Raising a lower bound one Pauli string at a time: 8 electrons in 8 orbitals of aniline with its C6–H13 bond stretched to 1.45 Å

Aniline (C₆H₇N, SMILES Nc1ccccc1, with its heavy atoms numbered from the left), with its C6–H13 bond stretched from 1.08 to 1.45 Å. Bond lengths in Å: C2–C3, C5–C6 1.39; C3–C4, C4–C5, C6–C7 1.38; C2–C7 1.40. We keep 8 electrons in 8 localized RHF/6-31G orbitals, and freeze the other 42. Filled in the mean field: 1 = σ(C6–H13), 2 = π(C2–C7–C6), 3 = π(C2–C3–C4), 4 = πx(C4–C5–C6). Empty: 5 = σ*(C6–H13), 6 = πx*(C5–C6–C7), 7 = πx*(C3–C4–C5), 8 = π*(C3–C2–C7).

We keep only the states in which each of the orbital pairs (1, 5), (2, 6) and (3, 7) holds one up and one down electron. Orbital 4 stays full. Orbital 8 stays empty. Each electron is then a qubit, which is 0 in the first orbital of its pair and 1 in the second. Qubits 1, 2 and 3 are the pairs' up electrons, and 4, 5 and 6 their down electrons. Leaving out states can only raise the energy, so a lower bound for these qubits is not one for the whole active space. In Pauli strings, with rounded coefficients in millihartree and without its constant or any very small terms, H is defined as the average of this sum and its image under the exchange of qubits 1 ↔ 4, 2 ↔ 5 and 3 ↔ 6:
78 X1 − 532 Z1 − 134 X2 − 527 Z2 − 122 X3 − 519 Z3 − 41 X1X2 − 29 X1Z2 + 7 Z1X2 + 5 Z1Z2 − 3 X1X3 − 4 X1Z3 + 164 X1X4 + 10 Z1Z4 − 60 X1X5 − 42 X1Z5 + 5 Z1X5 + 4 Z1Z5 − 3 X1X6 − 3 X1Z6 + 28 X2X3 + 29 X2Z3 + 3 Y2Y3 + 29 Z2X3 + 20 Z2Z3 + 74 X2X5 + 79 X2Z5 + 33 Z2Z5 + 11 X2X6 + 13 X2Z6 + 13 Z2X6 + 26 Z2Z6 + 73 X3X6 + 79 X3Z6 + 33 Z3Z6

E₀ is the lowest eigenvalue of this H. Its energy is linear in the moments, the expectation values of Pauli strings. As H is real, we can take the state to be real, so that strings with an odd number of Y's have moment zero. We also average the state over the exchange, so that a string and its image have the same moment. Minimizing ⟨H⟩ over all values of the moments that meet a chosen set of necessary conditions is a semidefinite program, and gives a lower bound (the moment or sum-of-squares hierarchy, or bootstrap).

The conditions that we impose are:
- Box bounds: every moment is within ±1.
- The square O†O has ⟨O†O⟩ ≥ 0 for every real combination O of the operators in a chosen basis, so that their moment matrix ⟨A†B⟩ is positive semidefinite. The basis can hold 1 and any string on one or two qubits, times i if it has an odd number of Y's. Products follow from X² = Y² = Z² = 1, XY = iZ, YZ = iX and ZX = iY. A moment enters the program when it first appears in H or in a condition, so a larger basis can bring new unknowns. So we test a candidate on the known part of its matrix, leaving out the operators whose products with it are new moments.

This H is small enough to diagonalize, so we do that first. To make a trial state, we take the main kets of the exact lowest state, and optimize and round their amplitudes. This trial state, which we don't normalize, gives an upper bound. Its kets give the qubits in order, with Z = 1 on 0 and Z = −1 on 1.
ψ = 200|000000⟩ − 30|100100⟩ − 16|010010⟩ − 16|001001⟩ + 5|010100⟩ + 5|100010⟩ − 3|010000⟩ − 3|011000⟩ − 3|000010⟩ − 3|000011⟩ + 2|110000⟩ − 2|001000⟩ + 2|000110⟩ + 2|110110⟩ − 2|000001⟩ + 2|101101⟩ + |110010⟩ + |010110⟩ + |011011⟩
Its energy is U ≈ −1485.554, and its correlation energy, counted from its first ket, is 39. By the gap we mean U minus the lower bound, and by a gain or loss a rise or fall of the lower bound. We also use E₀ to judge our progress and decide when to stop.

We start with these operators in the basis:
Basis: 1, X1, Z1, X2, Z2, X3, Z3, X4, Z4, X5, Z5, X6, Z6, X1X2, X1X4, X1X5, X1Z5, X2X4, Z2X4, X2X5, X2Z5, Z2X5, Z2Z5, X3X6, X3Z6, Z3X6, Z3Z6, X4X5
The bound is then −1518.7.

At each step we look for single operators or small groups that would rule out the current minimizer, and shortlist them, mainly by cheap estimates that use ψ. We try each candidate by solving again, and keep the one that raises the bound most per operator. Those that we show or work through are picked afterwards: the winner, and a sample that favours large gains and violations. Choices are made before rounding, and ties or very near ties are broken arbitrarily. Gains, losses and computed bounds follow from the rounded gaps, so a very small gain or loss shows as zero. Moments, matrix entries, weights and other diagnostics are each rounded from unrounded values, so they can disagree in the last digits, or show as zero when small. Numbers are computed in floating point unless they are called proved. Proved bounds are rounded outwards, and the windows between them come from the printed numbers, as do percentages. By the minimizer we mean the optimal moments, taken near their analytic centre if they aren't unique.

The dual solution is a certificate: it writes ⟨H⟩ as the bound plus nonnegative terms, such as weighted squares. A term's slack is its value in ψ, so the slacks add up to the gap and show where the bound, or ψ, falls short. In a tight certificate, an operator's square can therefore have a large weight only if the operator nearly annihilates ψ. A certificate's split into squares isn't unique, so squares that we quote in different places can come from different splits. If a square averages to −v at the minimizer, forcing it up to zero should raise the bound by about kv²/2, where k is its stiffness. A new operator often gains more than that, since it allows other squares too. One extra solve gives the stiffness of every square: 1/k = gᵀ(∇²Φ)⁻¹g, where g is the gradient of that average with respect to the independent moments, and Φ = −μ Σ log det is the interior-point solver's barrier, summed over the blocks and scalar inequalities, at the central path's point with μ = gap/200. These estimates can be a poor guide, so we leave them out at steps where box bounds account for much of the gap, and out of a step's table, or its set of worked examples, if that has an estimate far above the gap.

Step 1. The gap is 33.1. We try 30 candidates, and show 8.
Terms with most slack, taking at most one from each block: the square of X3 + X6 + 0.98 Z3 − 3.53 + … with weight 5.2 has 18.
The off-diagonal moments that lower the minimizer's energy most, relative to ψ, are ⟨X2X3⟩ = −0.98 (−0.03 in ψ; coefficient 28 in ⟨H⟩, counting every term with this moment), ⟨X3Z6⟩ = −0.07 (−0.02 in ψ; coefficient 79 in ⟨H⟩), ⟨Z2X3⟩ = −0.14 (−0.02 in ψ; coefficient 29 in ⟨H⟩) and ⟨X2Z5⟩ = −0.08 (−0.03 in ψ; coefficient 79 in ⟨H⟩).
add | lowest eigenvector of the enlarged matrix | eigenvalue −v | eigenvector's square in ψ | k | kv²/2 | gain
iY2, iY3 | 0.5 iY3 + 0.5 iY2 + 0.4 X3Z6 + 0.4 X2Z5 + … | −1.4 | 0.08 | 95 | 93 | 31.5
iY3 | 0.6 iY3 + 0.5 X3Z6 + 0.5 X3 + 0.3 X2Z5 + … | −0.68 | 0.60 | 81 | 19 | 23.8
iY6 | 0.6 iY6 + 0.5 Z3X6 + 0.5 X6 + 0.3 Z2X5 + … | −0.68 | 0.60 | 81 | 19 | 23.8
iY2X3 | 0.6 iY2X3 − 0.5 Z3 + 0.4 Z2 + 0.4 Z2Z5 + … | −1.2 | 0.36 | 86 | 62 | 21.7
iY2Z3, iZ2Y3 | 0.5 iY2Z3 + 0.5 iZ2Y3 + 0.5 X3 + 0.5 X2 + … | −2.0 | 0.02 | 45 | 90 | 18.4
iY3Z6 | 0.6 iY3Z6 + 0.5 X3 + 0.5 X3Z6 + 0.3 X2 + … | −0.68 | 0.60 | 170 | 39 | 23.5
iZ3Y6 | 0.6 iZ3Y6 + 0.5 X6 + 0.5 Z3X6 + 0.3 X5 + … | −0.68 | 0.60 | 170 | 39 | 23.5
iY5X6 | 0.6 iY5X6 − 0.5 Z6 + 0.4 Z5 + 0.4 Z2Z5 + … | −1.2 | 0.36 | 86 | 62 | 21.7
We keep iY3. To see why iY3 and X3 go together, note that iY3|000000⟩ = −X3|000000⟩. So this ket of ψ is annihilated by iY3 + X3. Its square averages to 0.026 in ψ, against 1.0 for iY3 alone. The new certificate has iY3 in the square of iY3 + 0.97 X3 + 0.65 Z3 − 0.71 + …, with weight 125.

Step 2. The gap is 9.26. We try 30 candidates, and show 9.
Terms with most slack: the square of iY3 + 0.99 Z3 + 0.98 X3 − 1.91 + … with weight 33 has 4.6; 3.0(1 + ⟨Y2Y3⟩) has 3.1.
(a) The minimizer has ⟨Y2Y3⟩ = −1 (0.03 in ψ; coefficient 3 in ⟨H⟩), ⟨Z2Z5⟩ = 1.00, ⟨Z3Z6⟩ = 1.00 and ⟨X2X3Z5Z6⟩ = −0.04. For O = iY2 + iY3 + 0.6 X2Z5 + 0.6 X3Z6,
⟨O†O⟩ = 2.72 + 2⟨Y2Y3⟩ − 1.2⟨Z2Z5⟩ − 1.2⟨Z3Z6⟩ + 0.72⟨X2X3Z5Z6⟩ = 2.72 − 2.00 − 1.20 − 1.20 − 0.03 = −1.71, against 0.36 in ψ.
Adding iY2 gains 7.63.
(b) The minimizer has ⟨X2X3Z5⟩ = −0.04 and ⟨Z2Z3Z5⟩ = 0.96. For O = iY5Z6 + 0.7 X6 + 0.7 Z2X5,
⟨O†O⟩ = 1.98 + 1.4⟨Y2Y3⟩ − 1.4⟨Z2Z3Z5⟩ + 0.98⟨X2X3Z5⟩ = 1.98 − 1.40 − 1.34 − 0.04 = −0.80, against 0.62 in ψ.
Adding iY5Z6 would bring in 4 new moments. It gains 7.23.
Gains from other candidates: iY5 → 4.51; X2Z3, Z2X3 and X5X6 → 7.90; iY2Z3 → 7.49; iZ2Y5 → 4.30; iZ2Y5 and iZ2Y6 → 7.93; iX3Y6 → 3.57; Y5Y6 → 2.95.
We keep iY2. Note that iY2|000000⟩ = −X2|000000⟩. So this ket of ψ is annihilated by iY2 + X2. Its square averages to 0.030 in ψ, against 1.0 for iY2 alone. The new certificate has iY2 in the square of X2 + 0.95 iY2 + 0.19 Z2 − 0.45 + …, with weight 175.

Step 3. The gap is 1.630. We try 29 candidates, and show 7.
Off the diagonal, the energy is lowered most by ⟨X2X5⟩ = −0.171 (−0.156 in ψ; coefficient 74 in ⟨H⟩), ⟨X3X6⟩ = −0.171 (−0.158 in ψ; coefficient 73 in ⟨H⟩), ⟨X1X4⟩ = −0.296 (−0.291 in ψ; coefficient 164 in ⟨H⟩) and ⟨X2⟩ = −0.0232 (−0.0260 in ψ; coefficient −134 in ⟨H⟩).
The minimizer has ⟨Z2X3X6⟩ = −0.34 (−0.16 in ψ; coefficient 0 in ⟨H⟩), ⟨Z2⟩ = 0.98, ⟨Z3⟩ = 0.98 and ⟨X3X6⟩ = −0.17. For O = X3 + 0.9 iY3 + 0.9 Z5X6 − 0.7 X6,
⟨O†O⟩ = 3.11 − 1.8⟨Z3⟩ + 1.8⟨Z2X3X6⟩ − 1.4⟨X3X6⟩ − 1.26⟨Z2⟩ = 3.11 − 1.76 − 0.61 + 0.24 − 1.23 = −0.25, against 0.032 in ψ.
Adding Z5X6 would bring in 7 new moments, and give the enlarged matrix the lowest eigenvalue −0.11, whose eigenvector's square has stiffness 230, which suggests a gain of 1.4. It gains 0.716.
Other candidates:
add | eigenvector | −v | in ψ | k | kv²/2 | gain
X1X3, iX1Y3 | 0.6 iY3 + 0.5 X1X3 + 0.5 iX1Y3 + 0.4 X3 + … | −0.035 | 0.0077 | 83 | 0.051 | 0.056
iY2Z6 | 0.6 iY2Z6 + 0.6 Z2X5 − 0.5 X5 − 0.2 iY2 + … | −0.090 | 0.014 | 520 | 2.1 | 0.867
iZ2Y6 | 0.6 X3Z6 + 0.6 iZ2Y6 − 0.5 X3 + 0.3 Z3X6 + … | −0.091 | 0.012 | 250 | 1.0 | 0.662
Z3Z5 | 0.7 Z3Z5 − 0.5 X3X6 − 0.5 X2X5 − 0.2 Z5 + … | −0.18 | 0.34 | 19 | 0.31 | 0.874
iX3Y6 | 0.7 X3X6 + 0.5 iX3Y6 + 0.5 X2X5 + 0.1 Z6 + … | −0.41 | 0.28 | 20 | 1.7 | 1.050
iY3X6 | 0.7 X3X6 + 0.5 iY3X6 + 0.5 X2X5 + 0.1 Z3 + … | −0.41 | 0.28 | 20 | 1.7 | 1.046
We keep iX3Y6. Note that iX3Y6|000000⟩ = −X3X6|000000⟩. So this ket of ψ is annihilated by iX3Y6 + X3X6. Its square averages to 0.026 in ψ, against 1.0 for iX3Y6 alone. The new certificate has iX3Y6 in the square of iY3 + 0.9 X3 + 0.59 Z6 + 0.38 iX3Y6 + 0.26 X3X6 − 0.64 + …, with weight 81, and its cross terms with iX3Y6 supply 36 of the coefficient 73 of ⟨X3X6⟩ in ⟨H⟩.

Step 4. The gap is 0.580. We try 29 candidates, and show 8.
Terms with most slack: the square of X3 + 0.97 iY3 + 0.8 X2 − 2.1 + … with weight 61 has 0.23.
The minimizer has ⟨X2Z3X5⟩ = −0.185 (−0.155 in ψ; coefficient 0 in ⟨H⟩), ⟨Z2⟩ = 0.984, ⟨Z3⟩ = 0.987 and ⟨X2X5⟩ = −0.159. For O = X2 + iY2 + 0.7 Z3X5 − 0.5 X5,
⟨O†O⟩ = 2.74 − 2⟨Z2⟩ + 1.4⟨X2Z3X5⟩ − ⟨X2X5⟩ − 0.7⟨Z3⟩ = 2.7400 − 1.9680 − 0.2590 + 0.1590 − 0.6909 = −0.0189, against 0.019 in ψ.
Adding Z3X5 would bring in 7 new moments, and give eigenvalue −0.012 and stiffness 730, so we expect 0.053. It gains 0.080.
Other candidates:
add | eigenvector | −v | in ψ | k | kv²/2 | gain
iY1 | 0.6 iY1 + 0.5 X1 − 0.3 Z3 + 0.3 Z2X4 + … | −0.030 | 0.0028 | 67 | 0.030 | 0.183
iX1Y2 | 0.6 X1X2 + 0.6 iX1Y2 − 0.4 Z4 + 0.2 iY2 + … | −0.028 | 0.014 | 120 | 0.047 | 0.179
iX1Y4 | 0.6 X1X4 + 0.6 iX1Y4 + 0.5 Z2Z5 − 0.1 Z3Z6 + … | −0.044 | 0.0092 | 26 | 0.025 | 0.229
iY1X4 | 0.6 X1X4 + 0.6 iY1X4 + 0.5 Z2Z5 − 0.1 Z3Z6 + … | −0.044 | 0.0092 | 26 | 0.025 | 0.229
iY2X5 | 0.6 X2X5 + 0.5 iY2X5 + 0.4 Z3Z6 + 0.2 Z6 + … | −0.042 | 0.010 | 73 | 0.064 | 0.146
iZ2Y5 | 0.5 iY2 + 0.5 iZ2Y5 + 0.4 Z2X5 + 0.4 X2 + … | −0.0033 | 0.0011 | 12000 | 0.065 | 0.073
Z2Z6 | 0.6 Z2Z6 − 0.5 Z6 − 0.4 Z3Z6 + 0.3 + … | −0.0079 | 0.0013 | 1400 | 0.044 | 0.084
We keep iX1Y4. Note that iX1Y4|000000⟩ = −X1X4|000000⟩. So this ket of ψ is annihilated by iX1Y4 + X1X4. Its square averages to 0.090 in ψ, against 1.0 for iX1Y4 alone. The new certificate has iX1Y4 in the square of iX1Y4 + 0.9 X1X4 + 0.47 Z4 − 0.19 + …, with weight 92, and its cross terms with iX1Y4 supply 85 of the coefficient 164 of ⟨X1X4⟩ in ⟨H⟩.

Step 5. The gap is 0.351. We try 30 candidates, and show 8.
Terms with most slack: the square of X3 + 0.98 iY3 + 0.71 Z3 − 1.76 + … with weight 70 has 0.21.
The minimizer has ⟨X2Z3X5Z6⟩ = −0.197 (−0.16 in ψ; coefficient 0 in ⟨H⟩), ⟨Z2⟩ = 0.985, ⟨X2X5⟩ = −0.158 and ⟨Z3Z6⟩ = 0.998. For O = X2X5 + Z3Z6 + 0.9 iX2Y5 − 0.8,
⟨O†O⟩ = 3.45 + 2⟨X2Z3X5Z6⟩ − 1.8⟨Z2⟩ − 1.6⟨X2X5⟩ − 1.6⟨Z3Z6⟩ = 3.450 − 0.394 − 1.773 + 0.253 − 1.597 = −0.061, against 0.016 in ψ.
Adding iX2Y5 would bring in 4 new moments, and give eigenvalue −0.030 and stiffness 100, so we expect 0.045. It gains 0.092.
Other candidates:
add | eigenvector | −v | in ψ | k | kv²/2 | gain
iY1 | 0.5 iY1 − 0.5 Z3 + 0.4 X1 − 0.3 Z3Z6 + … | −0.023 | 0.0015 | 37 | 0.010 | 0.048
X1Z3 | 0.5 X1Z3 + 0.4 Z3 + 0.4 Z3Z6 − 0.3 X1 + … | −0.036 | 0.0089 | 21 | 0.014 | 0.027
iY2X3 | 0.7 Z3 + 0.3 Z2 + 0.05 iY2X3 − 0.3 + … | −0.0016 | 0.00078 | 30000 | 0.038 | 0.102
iX2Y3 | 0.5 Z3 + 0.4 Z3Z6 + 0.05 iX2Y3 − 0.3 + … | −0.0020 | 0.0013 | 24000 | 0.048 | 0.102
Y2Y3 | 0.3 Z3 + 0.3 Z3Z6 + 0.03 Y2Y3 − 0.9 + … | −0.00083 | 0.00067 | 110000 | 0.038 | 0.085
iY2X5 | 0.6 X2X5 + 0.5 iY2X5 + 0.5 Z3Z6 + 0.2 Z6 + … | −0.030 | 0.0010 | 100 | 0.045 | 0.083
X4Z6 | 0.5 X4Z6 + 0.4 Z6 + 0.4 Z3Z6 − 0.3 X4 + … | −0.035 | 0.0090 | 21 | 0.013 | 0.027
We keep iY2X3.

Step 6. The gap is 0.249. We try 29 candidates, and show 8.
Terms with most slack: the square of X3 + iY3 + 0.83 Z3 − 1.78 + … with weight 80 has 0.14.
add | eigenvector | −v | in ψ | k | kv²/2 | gain
X1X3, iX1Y3 | 0.5 X1X3 + 0.5 iX1Y3 + 0.5 Z2 + 0.3 iY3 + … | −0.034 | 0.010 | 2.6 | 0.002 | 0.014
X1Z3 | 0.5 X1Z3 − 0.3 X1 − 0.3 Z3X6 + 0.3 Z3 + … | −0.027 | 0.0081 | 11 | 0.004 | 0.010
iX2Y3 | 0.8 Z3Z6 + 0.2 iX2Y3 − 0.2 iY2X3 − 0.2 Z3X6 + … | −0.0035 | 0.0039 | 190 | 0.001 | 0.010
Z2Z3 | 0.6 Z2Z3 − 0.5 Z3 − 0.2 Z2 + 0.3 + … | −0.0035 | 0.00047 | 1900 | 0.012 | 0.028
iX2Y5 | 0.6 X2X5 + 0.5 iX2Y5 + 0.4 Z3Z6 − 0.2 Z2Z5 + … | −0.016 | 0.0008 | 86 | 0.011 | 0.052
iY2X5 | 0.6 X2X5 + 0.5 iY2X5 + 0.4 Z3Z6 − 0.2 Z2Z5 + … | −0.016 | 0.0008 | 86 | 0.011 | 0.040
Z2Z6 | 0.6 Z2Z6 − 0.5 Z6 − 0.3 Z3Z6 + 0.3 + … | −0.0039 | 0.00058 | 1500 | 0.011 | 0.031
X4Z6 | 0.5 X4Z6 − 0.3 X4 − 0.3 X3Z6 + 0.3 Z6 + … | −0.027 | 0.0080 | 11 | 0.004 | 0.009
We keep iX2Y5.

With 6 operators added, the bound is −1485.751 and the gap is 0.197. We stop here, because little is left to gain in this way.

Putting every allowed operator into the basis would leave a gap of 0.113.

To see which of the first 5 choices still matter, we take each out of the final basis in turn:
operators | gain when added | loss if removed now
iY3 | 23.8 | 2.098
iY2 | 7.63 | 1.449
iX3Y6 | 1.050 | 0.350
iX1Y4 | 0.229 | 0.166
iY2X3 | 0.102 | 0.062

The sum-of-squares certificate for the conditions that we chose, rounded to rational numbers and verified in exact arithmetic, proves E₀ ≥ −1485.752. These are some of its main squares:
weight | operator | slack
182 | X2 + 0.96 iY2 + 0.33 Z5 − 0.53 + … | 0.050
122 | X3 + 0.98 iY3 + 0.44 Z3 − 0.78 + … | 0.056
111 | iX1Y4 + 0.93 X1X4 + 0.39 Z4 − 0.11 + … | 0.019
71 | Z1 − 0.33 X1X4 − 0.09 X1 − 1.11 + … | 0.016
66 | Z4 − 0.31 X1X4 − 0.09 X4 − 1.1 + … | 0.015
44 | Z3 − 0.33 X3X6 − 0.2 iX3Y6 − 1.09 + … | 0.020
Note that X2|000000⟩ = −iY2|000000⟩. So this ket of ψ is annihilated by X2 + iY2. Its square averages to 0.030 in ψ, against 1.0 for X2 alone.

With the trial state, we have proved −1485.752 ≤ E₀ ≤ −1485.554, a window of 0.198, or 0.51% of ψ's correlation energy. Our earlier diagonalization gave E₀ ≈ −1485.667, so the lower bound is off by 0.085 and the upper by 0.113.